The order of the low levels of two electrons on three charges 3/2 (line with spacings R and 5R/4, R = 2 bohr)

Two electrons move in the continuum around fixed point charges: X(1), X(2) and X(3) lie on a line in that order, with spacings R and 5R/4, where R = 2. In atomic units Ĥ = h₁ + h₂ + 1/r₁₂, with h = −∇²/2 − (3/2)/r_X(1) − (3/2)/r_X(2) − (3/2)/r_X(3). Energies omit the Coulomb energy among the centres, (9/4)/2 + (9/4)/2.5 + (9/4)/4.5 = 2.525. The point group is C∞v, of whose rotations about the z axis only multiples of 45° are used to sort the states. Levels are numbered 1¹Σ⁺, 2¹Σ⁺, … in each sector. How much of their order can be proved?

Bounds are rounded outwards (lower ones down, upper ones up). Gaps come from the printed numbers.

The states of h below −0.65 are counted by the eigenvalues above 1 of its Birman–Schwinger kernel. Expanding that in 1155 Sturmians, with a bound on the rest, shows that eigenvalue number 18 is at most 0.971, so there are only 17: 7×σ + 4×π + δ. Gaussian orbitals |i⟩ approximate those, and 5×σ + 3×π + δ more allow for correlation. Bounds on their residuals prove h ≥ Σ eᵢ|i⟩⟨i| − 0.65(1 − P), where P projects on all 30. These are the main ones used below, with their radius about the centre of charge, their mean inverse distance from each kind of centre (which shows where they sit) and their e:

orbital | √⟨r²⟩ | ⟨1/r_X(1)⟩ | ⟨1/r_X(2)⟩ | ⟨1/r_X(3)⟩ | e
1σ | 1.42 | 0.73 | 1.30 | 0.39 | −2.5461
2σ | 2.29 | 0.82 | 0.53 | 0.89 | −2.1269
3σ | 2.31 | 0.77 | 0.75 | 0.90 | −1.9316
1π | 2.33 | 0.42 | 0.55 | 0.34 | −1.3139

Without repulsion a configuration has its bare energy, the sum of its e. A state with an electron outside P is only known to lie above −2.5461 − 0.65 = −3.1961, a ceiling on every bound from these orbitals. Bazley's projection restores part of the repulsion: by Cauchy–Schwarz, 1/r₁₂ is at least the operator that is (Q r₁₂ Q)⁻¹ on a set Q of configurations and 0 elsewhere, so that replacement lowers every level. Here Q holds all 900 products, and the true Ĥ in the same space gives upper bounds (24 s). Each gap is relative to the level's distance below the one-electron ion at −2.546.

level | leading configuration (uncertified) | its bare energy | lower | upper | gap
1¹Σ⁺ | (1σ)² 79% | −2.5461 − 2.5461 = −5.0922 | −4.447 | −4.426 | 1.1%
1³Σ⁺ | 1σ 2σ 92% | −2.5461 − 2.1269 = −4.6730 | −4.308 | −4.303 | 0.28%
2¹Σ⁺ | 1σ 2σ 73% | −2.5461 − 2.1269 = −4.6730 | −4.195 | −4.181 | 0.86%
2³Σ⁺ | 1σ 3σ 94% | −2.5461 − 1.9316 = −4.4777 | −4.054 | −4.045 | 0.60%
3¹Σ⁺ | (2σ)² 49% | −2.1269 − 2.1269 = −4.2538 | −3.909 | −3.885 | 1.8%
3³Σ⁺ | 2σ 3σ 96% | −2.1269 − 1.9316 = −4.0585 | −3.752 | −3.746 | 0.50%
4¹Σ⁺ | 1σ 3σ 49% | −2.5461 − 1.9316 = −4.4777 | −3.694 | −3.648 | 4.2%
1³Π | 1σ 1π 93% | −2.5461 − 1.3139 = −3.8600 | −3.450 | −3.444 | 0.67%
1¹Π | 1σ 1π 85% | −2.5461 − 1.3139 = −3.8600 | −3.404 | −3.392 | 1.4%
5¹Σ⁺ | 2σ 3σ 52% | −2.1269 − 1.9316 = −4.0585 | −3.355 | −3.311 | 5.8%

The same calculation puts every other level at −3.292 or above, so exactly 5·1 + 1·2 + 3·3 + 1·6 = 22 states lie lower, counting each level's spin and spatial degeneracy. The proved order is 1¹Σ⁺ < 1³Σ⁺ < 2¹Σ⁺ < 2³Σ⁺ < 3¹Σ⁺ < 3³Σ⁺ < 4¹Σ⁺ < 1³Π < 1¹Π < 5¹Σ⁺. Repulsion puts 1¹Π below 5¹Σ⁺, although 1σ 1π starts 0.1985 above 2σ 3σ.

Separate Temple–Lehmann bounds with correlated Gaussians narrow 1¹Σ⁺ to [−4.429261, −4.429041], 1³Σ⁺ to [−4.304163, −4.304126], 2³Σ⁺ to [−4.046610, −4.046538], 3³Σ⁺ to [−3.74684, −3.74670] and 1³Π to [−3.446281, −3.445357].

Where one configuration makes up at least half of both a triplet and a singlet of the same symmetry, the best of these enclosures test Hund's rule. The means are those of the pure configuration in each spin:

configuration | levels | ⟨r₁₂⟩ | ⟨1/r₁₂⟩ | singlet − triplet | lower level
1σ 2σ | 1³Σ⁺, 2¹Σ⁺ | 2.88, 2.15 | 0.402, 0.636 | [0.109126, 0.123163] | triplet
2σ 3σ | 3³Σ⁺, 5¹Σ⁺ | 3.91, 1.69 | 0.305, 0.863 | [0.39170, 0.43584] | triplet
1σ 1π | 1³Π, 1¹Π | 2.61, 2.34 | 0.451, 0.554 | [0.041357, 0.054281] | triplet